A one-dimensional cluster A₂B₂ with contact forces

The real line holds two bosons A of mass 4 and two bosons B of mass 5. H = Σpᵢ²/2mᵢ + Σgᵢⱼδ(xᵢ − xⱼ) over six pairs (ħ = 1), where g(AA) = −2, g(AB) = −3 and g(BB) = 1. Is A₂B₂ stable, and where is the bottom E of its spectrum?

Decimal bounds, including those on the margin of stability, are rounded outwards (lower ones down, upper ones up). Percentages come from the printed bounds.

A pair of reduced mass μ has the cusp exp(−κ|x|), with κ = −μg: κ(AA) = 2 × 2 = 4, κ(AB) = 3 × 20/9 = 20/3 and κ(BB) = −1 × 5/2 = −5/2. So A₂ is bound at −½ × 4 × 2 = −4 and AB is bound at −½ × 20/3 × 3 = −10.

Hall–Post: the internal kinetic energy is the sum of the pairs' relative ones with weights (mᵢ + mⱼ)/18, and each weight divides that pair's energy. Dropping the BB repulsion leaves E ≥ −4/(4/9) − 4 × 10/(1/2) = −89.

Barta: E is at least the least Hψ/ψ of any positive ψ. The product ψ of the six cusps cancels every δ, and decays in each gap at the rate a = Σκ of the pairs spanning it. With vᵢ = −∂ᵢ ln ψ/mᵢ, the four orderings up to reflection have
ordering | a | v | Hψ/ψ = −Σ½mv² | probability
AABB | 52/3, 80/3, 65/6 | −13/3, −7/3, 19/6, 13/6 | −338/9 − 98/9 − 1805/72 − 845/72 = −341/4 | 89/427
ABAB | 52/3, 89/6, 65/6 | −13/3, 1/2, 1, 13/6 | −338/9 − 5/8 − 2 − 845/72 = −623/12 | 160/427
ABBA | 52/3, 89/6, 52/3 | −13/3, 1/2, −1/2, 13/3 | −338/9 − 5/8 − 5/8 − 338/9 = −2749/36 | 50/427
BAAB | 65/6, 89/6, 65/6 | −13/6, −1, 1, 13/6 | −845/72 − 2 − 2 − 845/72 = −989/36 | 128/427
The least value, in AABB, proves E ≥ −341/4 = −85.2500. The probabilities go as 1/Πa, halved for ABBA and BAAB with no separate mirror image, and averaging gives E ≤ −278741/5124 ≤ −54.3991.

The v need not be a gradient. Squaring ∂ᵢ + mᵢvᵢ proves E ≥ −max Σ½mv² whenever the separation speeds of two neighbours, before and after their exchange, add up to at least −2g: 4 for AA, 6 for AB and −2 for BB. The optimum rounds to this, with v reversed and negated in mirror images.
ordering | v | Σ½mv²
AABB | −3.72, −1.72, 2.67, 1.67 | 58.3881
ABAB | −4.16, −0.46, 1.15, 2.87 | 58.37745
ABBA | −3.78, 0.5, −0.5, 3.78 | 58.4036
BAAB | −3.3, −1, 1, 3.3 | 58.45
In ABAB, for instance, AB has 3.7 + 2.3 = 6 with BAAB, BA has 1.61 + 4.39 = 6 with AABB and AB has 1.72 + 4.28 = 6 with ABBA. Hence E ≥ −58.45.

For an upper bound, let the rate in a gap depend freely on the two groups that it separates: a = 16.4 for A–AB₂, 13.1 for B–A₂B, 24.8 for A₂–B₂ and 17 for AB–AB.
ordering | probability | v | Σ½mv² | contacts Σga
AABB | 0.2529 | −4.1, −2.1, 2.34, 2.62 | 73.29 | −32.8 − 74.4 + 13.1 = −94.1
ABAB | 0.3689 | −4.1, −0.12, 0.975, 2.62 | 52.72 | −49.2 − 51 − 39.3 = −139.5
ABBA | 0.1473 | −4.1, −0.12, 0.12, 4.1 | 67.31 | −49.2 + 17 − 49.2 = −81.4
BAAB | 0.2309 | −2.62, −0.975, 0.975, 2.62 | 38.12 | −39.3 − 34 − 39.3 = −112.6
The unrounded entries give E ≤ −56.5478, and sums of 3, 8 and 24 such functions, with identical particles told apart and then symmetrized, give −56.9077, −57.1615 and −57.2161 (1.3 s).

Against E ≤ −57.2161, relative gaps are 56% for Hall–Post, 49% for Barta and 2.1% for the unrounded v, whose bound is −58.3979 (10 ms). Dropping the BB repulsion lowers that to −63.869. Uncertified, the optimum's multipliers (and the trial state) give probability 0.351 (0.373) to ABAB, 0.306 (0.273) to AABB and 0.177 (0.206) to BAAB, the trial state's three likeliest orderings, while ⟨δ⟩ is 8.17 (8.09) for AA, 8.76 (8.64) for AB and 4.66 (5.45) for BB.

The same bound on the fragments gives thresholds of at least −31.2197 for B + A₂B, −20 for AB + AB, at least −19.1713 for A + AB₂ and −4 for A₂ + B₂. So A₂B₂ is stable, by at least 25.9964, or about 45% of |E|.